Certified correlations of a spin-½ Heisenberg strip with four sites and two squares per cell

Each cell n ∈ ℤ has spins aₙ, bₙ, cₙ and dₙ of length ½ (ħ = 1), and

H = Σₙ [aₙ·bₙ + aₙ·cₙ + dₙ·aₙ₊₁ + 0.75 aₙ·aₙ₊₁ + bₙ·dₙ + cₙ·bₙ₊₁].

Bound the mean of O = bₙ·dₙ, averaged over n, in every ground state, and then other correlations.

Bounds, including those on probabilities, are rounded outwards (lower ones down, upper ones up). Widths and probabilities come from the printed bounds.

The spectrum of O runs from −0.75 to 0.25. A matrix-product state of bond dimension χ = 48 has energy at most U = −2.1034 per cell. A ground state of H is a trial state for H + tΣₙO, so if that operator's energy is at least L(t), then t⟨O⟩ ≥ L(t) − U.

For t = 2, that operator is the sum of the translates of

K = a₂·b₂ + a₂·c₂ + 0.47 d₁·a₂ + 0.53 d₂·a₃ + 0.75 a₂·a₃ + 3 b₂·d₂ + c₁·b₂.

The sectors of K begin at −3.4821 for total spin ½, −3.348 for 3/2, −1.879 for 5/2 and 1.9375 for 7/2. So ⟨O⟩ ≥ (−3.483 + 2.1034)/2 ≥ −0.690.

For t = −2, take

K = 0.494 a₁·b₁ + 0.506 a₂·b₂ + a₁·c₁ + d₁·a₂ + 0.75 a₁·a₂ − b₁·d₁ + c₁·b₂.

The sectors of K begin at −2.0669 for total spin 0, −2.0666 for 1, −0.950 for 2 and 0.9375 for 3. So ⟨O⟩ ≤ (−2.067 + 2.1034)/(−2) ≤ −0.018.

Averaged over translations, any state's density matrix on the consecutive sites c₁, d₁, a₂, b₂, c₂, d₂, a₃, b₃, c₃, d₃, a₄ (written c₁…a₄) has equal marginals on its first and last seven spins. Minimizing the energy over all such matrices, at round values of t picked with hindsight from the optimization below, gives:

t | L(t) | ⟨O⟩
−1 | −1.855 | ≤ −0.248
−0.5 | −1.976 | ≤ −0.254
−0.2 | −2.0807 | ≤ −0.113
0.5 | −2.405 | ≥ −0.604
1 | −2.688 | ≥ −0.585
2 | −3.325 | ≥ −0.611

With t optimized for each side, and shown rounded, the interval closes as follows. Each row rests on separate certificates, which are not printed. Widths are fractions of the operator's spectral range.

best cluster tried of each length, by L(0) | L(0) | best t (lower, upper) | ⟨O⟩ | width | time
a₁…b₂ | −2.650 | 79, −1.327 | −0.75 to −0.059 | 69% | 0.05 s
c₁…a₃ | −2.298 | 2.55, −0.944 | −0.682 to −0.121 | 56% | 0.06 s
a₁…d₂ | −2.295 | 2.55, −1.216 | −0.682 to −0.176 | 51% | 0.1 s
a₁…a₃ | −2.207 | 1.38, −0.89 | −0.624 to −0.226 | 40% | 0.2 s
b₁…c₃ | −2.192 | 1.16, −0.87 | −0.614 to −0.227 | 39% | 0.4 s
c₁…a₄ | −2.164 | 0.891, −0.678 | −0.583 to −0.265 | 32% | 2 s

Without any U, c₁…a₄ allows −0.75 to 0.25; with U = −1.437 (χ = 1), −0.75 to 0.195; with U = −1.77 (χ = 2), −0.735 to 0.033; with U = −2.029 (χ = 4), −0.645 to −0.174; with U = −2.089 (χ = 8), −0.598 to −0.244.

The same method bounds other means. The last two columns, from the density matrix that gives L(0) and from the trial state, are uncertified.

operator | spectral range | proved on c₁…a₄ | width | at L(0) | trial state
aₙ·bₙ | 1 | −0.425 to −0.152 | 27% | −0.292 | −0.302
aₙ·cₙ | 1 | −0.543 to −0.234 | 31% | −0.394 | −0.377
aₙ·aₙ₊₁ | 1 | −0.376 to −0.128 | 25% | −0.266 | −0.245
bₙ·dₙ | 1 | −0.583 to −0.265 | 32% | −0.435 | −0.432
bₙ·cₙ | 1 | 0.070 to 0.242 | 17% | 0.186 | 0.183
cₙ·dₙ | 1 | −0.401 to −0.080 | 32% | −0.246 | −0.244
cₙ·aₙ₊₁ | 1 | 0.131 to 0.249 | 12% | 0.218 | 0.215
bₙ·aₙ₊₁ | 1 | 0.117 to 0.243 | 13% | 0.202 | 0.185
dₙ·cₙ₊₁ | 1 | 0.106 to 0.246 | 14% | 0.206 | 0.187

These averages over n have consequences. The spins bₙ and dₙ are entangled for at least some n, as −0.265 < −0.25, the limit for separable states, and form a singlet with mean probability 51.5 to 83.3%.